Relaxation rate of a birth–death process with stimulated and spontaneous emission

A count n = 0, 1, 2, … rises by one at rate b(n) = 0.25(n + 1) (stimulated and spontaneous emission) and falls by one at rate d(n) = 0.5n + 3n/(n + 3) (decay + Michaelis–Menten removal). Bound the generator's gap Δ, with no cut-off on n.

Bounds are rounded outwards (lower ones down, upper ones up), and the constant B in Hardy's inequality is rounded up. Percentages come from the printed bounds.

For any observable f, the differences f(n+1) − f(n) decay under a tridiagonal matrix whose row n is −d(n), a(n) = b(n) + d(n+1), −b(n+1). Constants drop out, so its lowest level is Δ. A positive trial vector with successive ratios v(n) gives Chen's Barta-type bound Δ ≥ inf κ(n), κ = a(n) − d(n)/v(n−1) − b(n+1)v(n).
With v = 1, κ = (n² + 7n + 48)/[4(n + 3)(n + 4)], and runs 1, 0.7, 0.55, 13/28, 23/56, 0.375, …. Its infimum is the limit n → ∞, so Δ ≥ 1/4.
With v = 4/3, κ = (n³ + 27n² + 98n + 240)/[24(n + 3)(n + 4)], and runs 5/6, 0.7625, 23/30, 67/84, 47/56, 85/96, …. Its least value is at n = 1, so Δ ≥ 61/80.

From π(n+1)/π(n) = b(n)/d(n+1), the equilibrium π runs 0.793, 0.159, 0.036, 0.0090, 0.0024, …, with median 0. Hardy's inequality gives Δ ≥ 1/(4B), where B is the largest product of a tail's probability and the resistance Σ1/(πb) between it and the median. From the unrounded π, the largest is 0.207 × 5.04 for n ≥ 1. So Δ ≥ 1/(4 × 1.05) ≥ 0.238.

To force κ ≥ x, take p(n) = b(n+1)v(n) from the pivots p(n) = a(n) − x − b(n)d(n)/p(n−1):
n | b | d | a | p at x = 0.8, rounded down | at 0.81, up
0 | 0.25 | 0 | 1.5 | 0.7 | 0.69
1 | 0.5 | 1.25 | 2.7 | 1.007 | 0.9843
2 | 0.75 | 2.2 | 3.75 | 1.311 | 1.264
3 | 1 | 3 | 33/7 | 1.625 | 1.531
4 | 1.25 | 26/7 | 5.625 | 1.967 | 1.783
5 | 1.5 | 4.375 | 6.5 | – | 2.01
6 | 1.75 | 5 | 7.35 | – | 2.187
7 | 2 | 5.6 | 90/11 | – | 2.251
8 | 2.25 | 68/11 | 9 | – | 2.011
9 | 2.5 | 6.75 | 255/26 | – | 0.6064
10 | 2.75 | 95/13 | 297/28 | – | −23.34
As p(4) ≥ (5/4)b(5), continue with v = 5/4. Then κ(5 + j) − 0.8 ≥ (3j³ + 60j² + 225j + 72)/[80(j + 8)(j + 9)] ≥ 0, so Δ ≥ 0.8. The pivot −23.34 shows that a finite block has a level at or below 0.81, so Δ ≤ 0.81.

The same two tests, with x optimized:
pivots kept | tail v | Δ ≥ | Δ ≤ | width over the best upper bound | seconds
3 | 4/3 | 0.795 | 0.958 | 20% | 0.06
5 | 5/4 | 0.8053 | 0.851 | 5.7% | 0.04
8 | 6/5 | 0.80751 | 0.8151 | 0.94% | 0.05
11 | 8/7 | 0.807993 | 0.8092 | 0.15% | 0.05
14 | 9/8 | 0.808010 | 0.80818 | 0.021% | 0.05
16 | 10/9 | 0.808014 | 0.808059 | 0.0056% | 0.05
19 | 11/10 | 0.808014 | 0.808021 | <0.001% | 0.06

So 0.808014 ≤ Δ ≤ 0.808021, a width of under 0.001% of the upper bound. Hardy reaches 29% of that bound, and v = 4/3 reaches 94%. The test function n has ⟨b⟩/Var n ≈ 0.318/0.379, about 1.04 times that bound (uncertified).